Bounds on ground-state correlations in the spinless t–V model on the chain of corner-sharing tetrahedra at n = 1/6

Spinless fermions move on an infinite one-dimensional lattice with sites A, B and C in each cell. Each cell's bonds, with the far end's cell offset in brackets, are of three types:
  α: A–B, A–C, B–A(1), C–A(1)
  β: B–C
  γ: A–A(1)
Coordination numbers are 6 for A, and 3 for B and C.

  H = Σ_bonds [−t T_ij + V n_i n_j],

with T_ij = c†_i c_j + h.c. and n_i = c†_i c_i. Here t = 1 and V = 2. There are n = 1/6 fermions per site, or 1/2 per cell, and e is the ground-state energy per site. What can be proved about ⟨n(A0) n(B0)⟩ and ⟨T(A0,B0)⟩ and about other local means, in any ground state averaged over the translations and point symmetries of H? Sites are named by position, so B1 is site B of cell 1.

Bounds and proved ranges are rounded outwards (lower ends down, upper ends up), and a tiny safety margin can shift even round values. Percentages and ratios come from the printed numbers.

The state's expectation values (moments) have the given density, and obey four more kinds of constraint. Minimizing and maximizing a mean over all symmetric moments that do so is a semidefinite program, whose dual certifies the range.

Positivity: ⟨O†O⟩ ≥ 0 for every O on one bond, and for all linear combinations of the following. Operators are taken from windows: those of radius 0 to 5, counted in bonds, around the site A0 hold 1, 7, 13, 19, 25 and 31 sites. The largest supplies c_i. That of radius 2 supplies n_i; c†_i c_j; c_i c_j; ñ_i c_j. Here a pair i, j is a bond; ñ_i = n_i − ½. Adjoints are included. Positivity is also imposed for all O on the sites A0 B0 C0 A1 B1 C1 A2. These involve 818 moments and give e ≥ −0.59337.

Energy: a ground state lies below every trial state. Uncorrelated sites, filled at random, have energy 1/9. A Hartree–Fock state with about equal densities on equivalent sites gives e ≤ −0.57874. Matrix-product states of bond dimension 16 and 40 give e ≤ −0.58461 and −0.58469. So the moments' energy is held below −0.58469.

Stationarity: ⟨[H, O]⟩ = 0 for every number-conserving O. A search among O of low degree gave 17 independent equations with no new moments, raising the bound to −0.59278. Examples follow.
O = c†_i c_j − h.c., with i = B1, j = A1, gives after merging equivalent terms
  −2⟨n(A1)⟩ + 2⟨n(B1)⟩ + ⟨T(B1,C1)⟩ − ⟨T(A1,A2)⟩ + ⟨T(A0,B1)⟩ + ⟨T(B0,B1)⟩ + ⟨T(C0,B1)⟩ − 2⟨n(A0) T(A1,B1)⟩ − 2⟨n(B0) T(A1,B1)⟩ − 2⟨n(C0) T(A1,B1)⟩ = 0.
From the best trial state's unrounded means these terms are about −0.47, 0.26, 0.26, −0.31, 0.10, 0.16, 0.16, −0.10, −0.03 and −0.03, which cancel to two decimals. Without stationarity, the moments found at the lowest and highest ⟨n(A0) n(B0)⟩ make it 0.04 and −0.02.
O = n_k c†_i c_j − h.c., with i = B1, j = A1, k = C1, gives after merging equivalent terms
  −2⟨n(A1) n(B1)⟩ + 2⟨n(B1) n(C1)⟩ + ⟨n(A1) T(B1,C1)⟩ − ⟨n(B1) T(A1,A2)⟩ + ⟨n(B1) T(A0,C1)⟩ + ⟨n(B1) T(B0,C1)⟩ + ⟨n(C1) T(B0,B1)⟩ − ⟨T(A1,B1) T(C1,A2)⟩ − 2⟨n(A0) n(B1) T(A1,C1)⟩ − 2⟨n(B0) n(B1) T(A1,C1)⟩ − 2⟨n(B0) n(C1) T(A1,B1)⟩ = 0.
From the best trial state's unrounded means these terms are about −0.0079, 0.0000, 0.0079, 0.0044, 0.0000, 0.0000, 0.0000, −0.0044, 0.0000, 0.0000 and 0.0000, which cancel to four decimals.

Stability: the state is a ground state of H − μN for some chemical potential μ, so ⟨O†[H − μN, O]⟩ ≥ 0. This is imposed for linear combinations of one-site operators from the window of radius 2. Since μ is unknown, they have to conserve N. For Hermitian O it is the sum rule ⟨[O, [H, O]]⟩ ≥ 0:
  O = n(A0) gives 4⟨T(A0,B0)⟩ + 2⟨T(A0,A1)⟩ ≥ 0.

The table has the proved ranges as constraints are added, and then as some are weakened again.
constraints | ⟨n(A0) n(B0)⟩ | ⟨T(A0,B0)⟩ | seconds
single bonds and energy | 0.0000 to 0.0253 | 0.1994 to 0.3536 | <0.1
positivity and energy | 0.0003 to 0.0067 | 0.3023 to 0.3192 | 9
+ stationarity | 0.0017 to 0.0053 | 0.3067 to 0.3169 | 8
+ stability | 0.0017 to 0.0053 | 0.3067 to 0.3169 | 8
all four, with the mean-field ceiling −0.57874 | 0.0015 to 0.0063 | 0.3009 to 0.3169 | 8
no energy ceiling | 0.0000 to 0.1667 | −0.0001 to 0.3169 | 7
no energy ceiling and no stability | 0.0000 to 0.1667 | −0.3130 to 0.3169 | 8
For ⟨n(A0) n(B0)⟩, stationarity narrows the range by 44%. With no ceiling it is 46 times as wide. For ⟨T(A0,B0)⟩, stationarity narrows the range by 40%. With no ceiling it is 31 times as wide, and there stability cuts 50% of the range.

With all constraints, the proved ranges are these, beside uncertified values.
mean | bonds apart | proved range | best trial state | mean field
⟨n(B0)⟩ | 0 | 0.1261 to 0.1334 | 0.1318 | 0.1337
⟨n(A0)⟩ | 0 | 0.233 to 0.248 | 0.236 | 0.233
⟨T(A0,B0)⟩ | 1 | 0.3067 to 0.3169 | 0.3131 | 0.3152
⟨T(A0,A1)⟩ | 1 | 0.301 to 0.328 | 0.315 | 0.316
⟨T(B0,C0)⟩ | 1 | 0.245 to 0.267 | 0.264 | 0.267
⟨T(A0,A2)⟩ | 2 | 0.000 to 0.057 | 0.044 | 0.045
⟨T(B0,C1)⟩ | 2 | 0.137 to 0.165 | 0.156 | 0.160
⟨T(A0,B1)⟩ | 2 | 0.086 to 0.116 | 0.105 | 0.108
⟨n(A0) n(B0)⟩ | 1 | 0.0017 to 0.0053 | 0.0039 | 0.0063
⟨n(B0) n(C0)⟩ | 1 | 0.0000 to 0.0039 | 0.0000 | 0.0000
⟨n(A0) n(A1)⟩ | 1 | 0.016 to 0.029 | 0.023 | 0.029
⟨n(A0) n(B1)⟩ | 2 | 0.019 to 0.039 | 0.031 | 0.028
⟨n(A0) n(A2)⟩ | 2 | 0.033 to 0.096 | 0.061 | 0.054
⟨n(B0) n(C1)⟩ | 2 | 0.003 to 0.015 | 0.011 | 0.011

The ranges prove, for instance, ⟨n(A0)⟩ > ⟨n(B0)⟩, ⟨T(A0,B0)⟩ > ⟨T(B0,C0)⟩, ⟨T(A0,A1)⟩ > ⟨T(B0,C0)⟩ and ⟨T(B0,C1)⟩ > ⟨T(A0,B1)⟩. They exclude the mean-field value of ⟨n(B0)⟩ and ⟨n(A0) n(B0)⟩. The energy itself is known to 1.2% of the 0.69580 gained over the uncorrelated sites: −0.59278 ≤ e ≤ −0.58469.